Moment hierarchy for the spin-5/2 Heisenberg model on a partly bond-decorated prismatic pentagonal lattice, J = (0.5, 0.2, 1)

Spins 5/2 sit on the infinite prismatic pentagonal lattice with an extra site on each bond of one kind. Its 2D cell has four sites (A, B1, B2, C), and B2(−1,0) is B2 shifted by (−1,0) cells. Each cell's six bonds form three symmetry classes:
class 1, J₁ = 0.5: B1–B2, B1–B2(−1,0) (original bonds, making chains)
class 2, J₂ = 0.2: A–B1, A–B2(0,−1) (original bonds, making three-site paths)
class 3, J₃ = 1: A–C, A–C(1,0) (making chains)
H = Σ J Sᵢ·Sⱼ counts each bond once, with ħ = 1. Bound the ground-state energy per site, e.

Bounds and proved ranges are rounded outwards (lower ends down, upper ends up), and a tiny safety margin can shift even round values. Gaps and percentages come from the printed numbers.

Let c₁, c₂, c₃ be the means of ⟨S·S⟩ over each class. Then e = 0.25 c₁ + 0.1 c₂ + 0.5 c₃. Squares give a first bound. Their four-spin terms cancel by S×S = iS, and an unbonded pair is given its extreme S·S.
Let S be A's spin, and L₂ the sum over B1, B2(0,−1) and L₃ the sum over C, C(1,0). For U = −6.4 S − 0.5 L₂ − 2.2 L₃ + iS×(0.1 L₂ + L₃) and V = 16.5 + S·(0.1 L₂ + L₃),
  0 ≤ U†·U + V² = 630.65 + 10.87 S·L₂ + 68.56 S·L₃ + 0.3375 L₂² + 3.95 L₂·L₃ + 13.59 L₃².
On average S·L₂ = 2c₂, S·L₃ = 2c₃, L₂² ≤ 30, L₂·L₃ ≤ 25 and L₃² ≤ 30, so 21.74 c₂ + 137.12 c₃ ≥ −1147.225.
Let S be B1's spin, and L₁ the sum over B2, B2(−1,0) and L₂ the spin of A. For U = −6.5 S − 2.5 L₁ − 0.5 L₂ + iS×(L₁ + 0.2 L₂) and V = 16.1 + S·(L₁ + 0.2 L₂),
  0 ≤ U†·U + V² = 628.8975 + 71.7 S·L₁ + 15.3 S·L₂ + 15L₁² + 6L₁·L₂ + 0.6 L₂².
On average S·L₁ = 2c₁, S·L₂ = c₂, L₁² ≤ 30, L₁·L₂ ≤ 12.5 and L₂² = 8.75, so 143.4 c₁ + 15.3 c₂ ≥ −1159.1475.
Multiplying by 0.003373 and 0.001743 and adding gives e ≥ −5.88999 + R, with the remainder R = 0.00006 c₁ + 0.000004 c₂ + 0.0375 c₃ (rounded away from zero). Since c₁ ≥ −35/4, c₂ ≥ −35/4 and c₃ ≥ −35/4, R ≥ −0.32869. So e ≥ −6.2187.

Any state bounds e from above. These repeat a unit along the given cell vectors, perhaps with commuting or disjoint gates on top, so that interval arithmetic can evaluate them on the infinite lattice.
optimized unit | repeated by | e ≤
eight unentangled spins | (1,0) (1,−2) | −5.3125 + 10⁻⁶
eight spins with 12 commuting gates exp(−iθSᶻSᶻ), one a bond, in local axes | (1,0) (1,−2) | −5.7601
four 6-site clusters | (3,0) (1,−2) | −5.7445
four 6-site clusters joined by four 2-site gates | (3,0) (2,−2) | −5.8453

The matrix ⟨P†Q⟩ over any list of operators is positive semidefinite in every state. A ground state averaged over symmetries keeps its energy, so entries can be equated under translations and 4 point operations, and many vanish or coincide by spin symmetries and time reversal. Optimizing over the remaining entries, or moments, is a semidefinite program, whose dual certificate is verified in interval arithmetic. Lists are centred on A, B1 and C, with 1 included, and reach is the sum of an operator's sites' distances from the centre, in bonds. For example, with A, B1, C as sites 0 to 2, the matrix's real part, summed over components, includes
P \ Q | S₀ | S₁ | S₂ | iS₀×S₁ | iS₀×S₂
S₀ | 35/4 | c₂ | c₃ | −c₂ | −c₃
S₁ | c₂ | 35/4 | ⟨S₁·S₂⟩ | c₂ | 0
S₂ | c₃ | ⟨S₁·S₂⟩ | 35/4 | 0 | c₃
iS₀×S₁ | −c₂ | c₂ | 0 | 1225/16 − c₂ − ⟨(S₀·S₁)²⟩ | (35/4)⟨S₁·S₂⟩ − Re⟨(S₀·S₁)(S₀·S₂)⟩
iS₀×S₂ | −c₃ | 0 | c₃ | (35/4)⟨S₁·S₂⟩ − Re⟨(S₀·S₁)(S₀·S₂)⟩ | 1225/16 − c₃ − ⟨(S₀·S₂)²⟩

rung | operators added (how many at each centre) | moments | e ≥ | relative gap to −5.8453 | uncertified c₁, c₂, c₃ | seconds
1 | Sᵢ to reach 1 (5+4+3) | 9 | −7.4376 | 27% | −8.75, −8.75, −8.75 | <0.1
2 | Sᵢ to reach 4 (37+35+29) | 92 | −7.4376 | 27% | −8.75, −8.75, −8.75 | <0.1
3 | Sᵢ·Sⱼ on bonds to reach 7 (42+42+34) | 234 | −7.4376 | 27% | −8.75, −8.75, −8.75 | <0.1
4 | Sᵢ×Sⱼ on bonds to reach 5 (24+24+18) | 372 | −5.9631 | 2.0% | −7.15, −5.75, −7.20 | 0.2
5 | rank-2 SᵢSⱼ on bonds to reach 5 (24+24+18) | 372 | −5.9631 | 2.0% | −7.15, −5.75, −7.20 | 0.3
6 | products of spins two steps apart to reach 2 (36+30+21) | 809 | −5.9375 | 1.6% | −7.15, −5.63, −7.17 | 0.6
7 | three-spin products to reach 3 (48+40+28) | 1304 | −5.9250 | 1.4% | −7.13, −5.63, −7.16 | 1
8 | Sᵢ to reach 8 (127+127+121); Sᵢ×Sⱼ on bonds to reach 9 (68+65+58); rank-2 SᵢSⱼ on bonds to reach 7 (42+42+34); products of spins two steps apart to reach 4 (96+96+75); three-spin products to reach 5 (56+60+52) | 4411 | −5.9066 | 1.0% | −7.10, −5.62, −7.14 | 25
Rank 2 is the symmetric traceless part of the tensor product, and pairs two steps apart get all three products. Three-spin products live on connected triples, as Sᵢ(Sⱼ·Sₖ) and Sᵢ·(Sⱼ×Sₖ). The levels of a two-arm star require 2c₂ ≥ −15, but rungs 1, 2 and 3 have −17.50, −17.50 and −17.50. Rung 4 has −11.50.

Starting from rung 7's −5.9250, each group of operators is either dropped or extended by one shell, and the extensions' gains were used to choose rung 8:
operators | e ≥ if dropped | next reach (how many) | moments | e ≥ if extended
Sᵢ | −5.9622 | 5 (53+53+49) | 1554 | −5.9179
Sᵢ·Sⱼ on bonds | −5.9306 | 9 (68+65+58) | 1479 | −5.9250
Sᵢ×Sⱼ on bonds | −5.9636 | 7 (42+42+34) | 1581 | −5.9168
rank-2 SᵢSⱼ on bonds | −5.9250 | 7 (42+42+34) | 1581 | −5.9250
products of spins two steps apart | −5.9341 | 4 (96+96+75) | 1979 | −5.9228
three-spin products | −5.9375 | 5 (56+60+52) | 1757 | −5.9237
Dropping Sᵢ×Sⱼ on bonds costs most, 0.0386 or 48% of that rung's gap. Of the extensions that were run, that of Sᵢ×Sⱼ on bonds gains most, 0.0082 or 10% of that rung's gap.

Rung 8 raises the −6.2187 worked out above to −5.9066, with a separate certificate that isn't printed. So −5.9066 ≤ e ≤ −5.8453, which is 0.5328 to 0.5941 below the unentangled state's −5.3125. Quantum Monte Carlo on 800 sites at temperature 1/20 gives an uncertified −5.8867 ± 0.0014, 32% of the way from the lower bound to the upper. Minimizing and maximizing a mean under rung 7 and e ≤ −5.8453 bounds it too.
symmetry-averaged mean | rung 8, uncertified | best trial state | proved range
c₁ | −7.105 | −7.059 | −7.251 to −6.713
c₂ | −5.625 | −5.291 | −6.517 to −4.104
c₃ | −7.136 | −7.103 | −7.252 to −6.900
S·S on A–A(1,0) (2 steps) | 5.779 | not run | 4.939 to 6.207
S·S on A–B2 (2 steps) | 5.317 | not run | 3.814 to 6.017
S·S on A–B1(1,0) (3 steps) | −5.286 | not run | −6.192 to −3.812
S·S on A–C(−1,0) (3 steps) | −5.489 | not run | not run
S·S on A–B2(1,0) (4 steps) | 5.182 | not run | not run

At other values of the spin S, rung 7 and a state with commuting gates, its repeating unit and angles chosen afresh for each row, give these bounds, beside the rung's uncertified means, all divided by S²:
S | e/S² ≥ | e/S² ≤ | relative gap | c₁ | c₂ | c₃ | S·S on A–A(1,0)
1/2 | −1.4128 | −1.2749 | 11% | −1.81 | −0.60 | −1.80 | 0.81
1 | −1.1179 | −1.0407 | 7.4% | −1.40 | −0.70 | −1.40 | 0.84
3/2 | −1.0203 | −0.9728 | 4.9% | −1.25 | −0.82 | −1.25 | 0.89
2 | −0.9745 | −0.9405 | 3.6% | −1.18 | −0.87 | −1.18 | 0.92
3 | −0.9309 | −0.9092 | 2.4% | −1.12 | −0.92 | −1.12 | 0.94